Traces of powers of H for the transverse-field Ising model on a triangle

Each site has a spin ½ with Pauli matrices X, Y, Z, and a string is a product of these. From symmetries and four moments of the spectrum, bound the lowest eigenvalue E₀ of
  (a) H = 3Z₁Z₂ + 3Z₁Z₃ + 3Z₂Z₃ − 4X₁ − 4X₂ − 4X₃
  (b) H = −Z₁Z₂ − Z₁Z₃ − Z₂Z₃ − X₁ − X₂ − X₃

Bounds are rounded outwards (lower ones down, upper ones up). Percentages come from the rounded numbers as printed.

(a) Let τ be the trace divided by 8, which picks out the constant term. Then τ(H) = 0 and τ(H²) = 9 + 9 + 9 + 16 + 16 + 16 = 75. The commuting pairs give
  2(3Z₁Z₂)(3Z₁Z₃) = 18Z₂Z₃
  2(3Z₁Z₂)(3Z₂Z₃) = 18Z₁Z₃
  2(3Z₁Z₂)(−4X₃) = −24Z₁Z₂X₃
  2(3Z₁Z₃)(3Z₂Z₃) = 18Z₁Z₂
  2(3Z₁Z₃)(−4X₂) = −24Z₁X₂Z₃
  2(3Z₂Z₃)(−4X₁) = −24X₁Z₂Z₃
  2(−4X₁)(−4X₂) = 32X₁X₂
  2(−4X₁)(−4X₃) = 32X₁X₃
  2(−4X₂)(−4X₃) = 32X₂X₃
so H² = 75 + 18Z₂Z₃ + 18Z₁Z₃ − 24Z₁Z₂X₃ + 18Z₁Z₂ − 24Z₁X₂Z₃ − 24X₁Z₂Z₃ + 32X₁X₂ + 32X₁X₃ + 32X₂X₃. Pairing equal strings, τ(H³) = 3·18 + 3·18 + 3·18 = 162 and τ(H⁴) = 75² + 18² + 18² + 24² + 18² + 24² + 24² + 32² + 32² + 32² = 11397.

By Samuelson's inequality, a value taken by a fraction w of a list is within √(variance·(1/w − 1)) of its mean. With w = 1/8, E₀ ≥ −√(75·7) = −5√21 ≥ −22.9129.

The same inequality holds for the spectrum of (H − 9/2)². For (H − a)², the mean is τ(H²) + a² and the variance is τ(H⁴) − τ(H²)² − 4aτ(H³) + 4a²τ(H²). Here the mean is 75 + 81/4 = 381/4 and the variance is 11397 − 5625 − 2916 + 6075 = 8931. So (E₀ − 9/2)² ≤ 381/4 + √(8931·7) = 381/4 + √62517, and E₀ ≥ −14.0819.

The best mixed state proportional to (H − b)² has as its energy the lower root of τ(H²)x² − τ(H³)x − τ(H²)². From 75x² − 162x − 5625 = 0, E₀ ≤ −7.6473. To do better, take the state (unnormalized, with Z = 1 on ↑):
  |↑↑↑⟩ + 2|↑↑↓⟩ + 2|↑↓↑⟩ + 2|↑↓↓⟩ + 2|↓↑↑⟩ + 2|↓↑↓⟩ + 2|↓↓↑⟩ + |↓↓↓⟩ on sites 1, 2 and 3, with ⟨X₁⟩ = ⟨X₂⟩ = ⟨X₃⟩ = 12/13, ⟨Z₁Z₂⟩ = ⟨Z₁Z₃⟩ = ⟨Z₂Z₃⟩ = −3/13
This gives ⟨H⟩ = 3·(−3/13) + 3·(−3/13) + 3·(−3/13) − 4·(12/13) − 4·(12/13) − 4·(12/13) = −171/13 ≤ −13.1538.

Hence −14.0819 ≤ E₀ ≤ −13.1538, a gap of 7.1% of the trial energy's depth below the spectrum's mean (at 0). Numerically (uncertified) E₀ ≈ −13.1655, so the lower bound has 99% of the slack.

(b) Here τ(H²) = 1 + 1 + 1 + 1 + 1 + 1 = 6. The commuting pairs give
  2(−Z₁Z₂)(−Z₁Z₃) = 2Z₂Z₃
  2(−Z₁Z₂)(−Z₂Z₃) = 2Z₁Z₃
  2(−Z₁Z₂)(−X₃) = 2Z₁Z₂X₃
  2(−Z₁Z₃)(−Z₂Z₃) = 2Z₁Z₂
  2(−Z₁Z₃)(−X₂) = 2Z₁X₂Z₃
  2(−Z₂Z₃)(−X₁) = 2X₁Z₂Z₃
  2(−X₁)(−X₂) = 2X₁X₂
  2(−X₁)(−X₃) = 2X₁X₃
  2(−X₂)(−X₃) = 2X₂X₃
so H² = 6 + 2Z₂Z₃ + 2Z₁Z₃ + 2Z₁Z₂X₃ + 2Z₁Z₂ + 2Z₁X₂Z₃ + 2X₁Z₂Z₃ + 2X₁X₂ + 2X₁X₃ + 2X₂X₃. Pairing equal strings, τ(H³) = −2 − 2 − 2 = −6 and τ(H⁴) = 6² + 2² + 2² + 2² + 2² + 2² + 2² + 2² + 2² + 2² = 72.

With w = 1/8, E₀ ≥ −√(6·7) = −√42 ≥ −6.4808.

The same inequality holds for the spectrum of (H − 1/2)². Here the mean is 6 + 1/4 = 25/4 and the variance is 72 − 36 + 12 + 6 = 54. So (E₀ − 1/2)² ≤ 25/4 + √(54·7) = 25/4 + 3√42, and E₀ ≥ −4.5688.

From 6x² + 6x − 36 = 0, E₀ ≤ −3. To do better, take the state:
  3|↑↑↑⟩ + |↑↑↓⟩ + |↑↓↑⟩ + |↑↓↓⟩ + |↓↑↑⟩ + |↓↑↓⟩ + |↓↓↑⟩ + 3|↓↓↓⟩ on sites 1, 2 and 3, with ⟨X₁⟩ = ⟨X₂⟩ = ⟨X₃⟩ = ⟨Z₁Z₂⟩ = ⟨Z₁Z₃⟩ = ⟨Z₂Z₃⟩ = 2/3
This gives ⟨H⟩ = −2/3 − 2/3 − 2/3 − 2/3 − 2/3 − 2/3 = −4.

Hence −4.5688 ≤ E₀ ≤ −4, a gap of 14% of the trial energy's depth below the spectrum's mean (at 0). Numerically E₀ ≈ −4.0000, so the lower bound has all of the slack.